Delsarte–Yudin bounds for 40 particles on the sphere S⁷ with the dome-shaped repulsion max(0, 1 − (r/1.7)²)²

N = 40 classical particles lie on the unit sphere in ℝ⁸, and r is the chord between two. The energy E sums max(0, 1 − (r/1.7)²)² over all 780 pairs, and E₀ is its minimum. Particles may coincide.

Bounds are rounded outwards (lower ones down, upper ones up). Gaps and the slack on the trial come from the printed bounds, and shares of the slack are rounded so that they add up.

Write max(0, 1 − (r/1.7)²)² as f(t), with t = x·y = 1 − r²/2. The zonal polynomials of S⁷ are P₁ = t, P₂ = (8t² − 1)/7, P₃ = (10t³ − 3t)/7, P₄ = (40t⁴ − 20t² + 1)/21, P₅ = (56t⁵ − 40t³ + 5t)/21, … By the addition theorem, each structure factor S_k = 1 + (1/20) Σ_pairs P_k(t) is a sum of squares. For h = Σ c_k P_k,
E = 800 c₀ − 20 h(1) + Σ_pairs (f − h) + 20 Σ_(k≥1) c_k S_k,
so E₀ ≥ 800 c₀ − 20 h(1) if h ≤ f and c₁, c₂, … ≥ 0. Numerically f = 0.153 + 0.436 P₁ + 0.392 P₂ + 0.0468 P₃ − 0.0547 P₄ + 0.0383 P₅ − 0.00334 P₆ + … The negative P₄ term rules out h = f.

Linear programs find h, and interval arithmetic proves h ≤ f. The dual optimum (uncertified) gives a particle w partners at each contact point t, and its first negative S_k shows the least degree worth trying next.
degree | t (w) with w ≥ 0.01 | f(t) | lower bound | next S_k ≤ −0.002 (k ≤ 14) | seconds
1 | −0.026 (39) | 0.084 | 65.6 | S₂ = −4.5 | 0.04
2 | −1 (3.8), 0.079 (35.2) | 0, 0.132 | 92.60 | S₃ = −3.9 | 0.04
3 | −1 (2.5), 0 (35), 1 (1.5) | 0, 0.095, 1 | 96.386 | – | 0.04

The best of 300 descents puts the particles on 16 sites, to within r = 0.02: 8 sites holding 3 and 8 sites holding 2. Pairs of sites lie at t = −0.991 (×8), −0.043 (×28), 0.0003 (×56), 0.057 (×28). Its S_k start 0.0043, 0.00036, 0.37, 6.5, 0.31, 4.1. Its verified energy gives 96.386 ≤ E₀ ≤ 96.938. Random positions average 119.36, so the correlation energy (the amount that the upper bound saves) is 22.42. Relative to the correlation energy, the gap is 140% at degree 1, 19% at 2 and 2.5% at 3.

A short certificate is exactly
h = 0.14548 + 0.4484 P₁ + 0.3545 P₂ + 0.0516 P₃,
with h ≤ f proved on 15 subintervals. It has h(1) = 0.99998 against f(1) = 1, so E₀ ≥ 96.384. Its slack on the trial is 0.554. From unrounded values, the S_k supply 76.6% of that, including S₁ (7.0%) and S₃ (69.1%). The table shares out the rest, assigning the trial's pairs to the nearest local minimum of f − h.
t | P₁, P₂, P₃ | f | h | pairs | share of slack
−1 | −1, 1, −1 | 0 | −0.00002 | 48 | 12.1%
0.0003 | 0.0003, −0.143, −0.0001 | 0.09497 | 0.09497 | 700 | 11.2%
1 | 1, 1, 1 | 1.00000 | 0.99998 | 32 | 0.1%

The same h gives E₀ ≥ 0.07274N² − 0.49999N for every N.
N | lower | trial's sites × occupancy | upper
38 | 86.036 | 6×3 + 10×2 | 86.773
39 | 91.137 | 7×3 + 9×2 | 91.809
40 | 96.384 | 8×3 + 8×2 | 96.938
41 | 101.776 | 9×3 + 7×2 | 102.428
42 | 107.313 | 10×3 + 6×2 | 108.016

Must particles come close? If all pairs have r ≥ r₀, h ≤ f is only needed there, and degree 14 gives E ≥ 96.528 for r₀ = 0.2, E ≥ 96.705 for r₀ = 0.3 and E ≥ 96.950 for r₀ = 0.4. The last exceeds the upper bound, so every ground state has a pair with r < 0.4.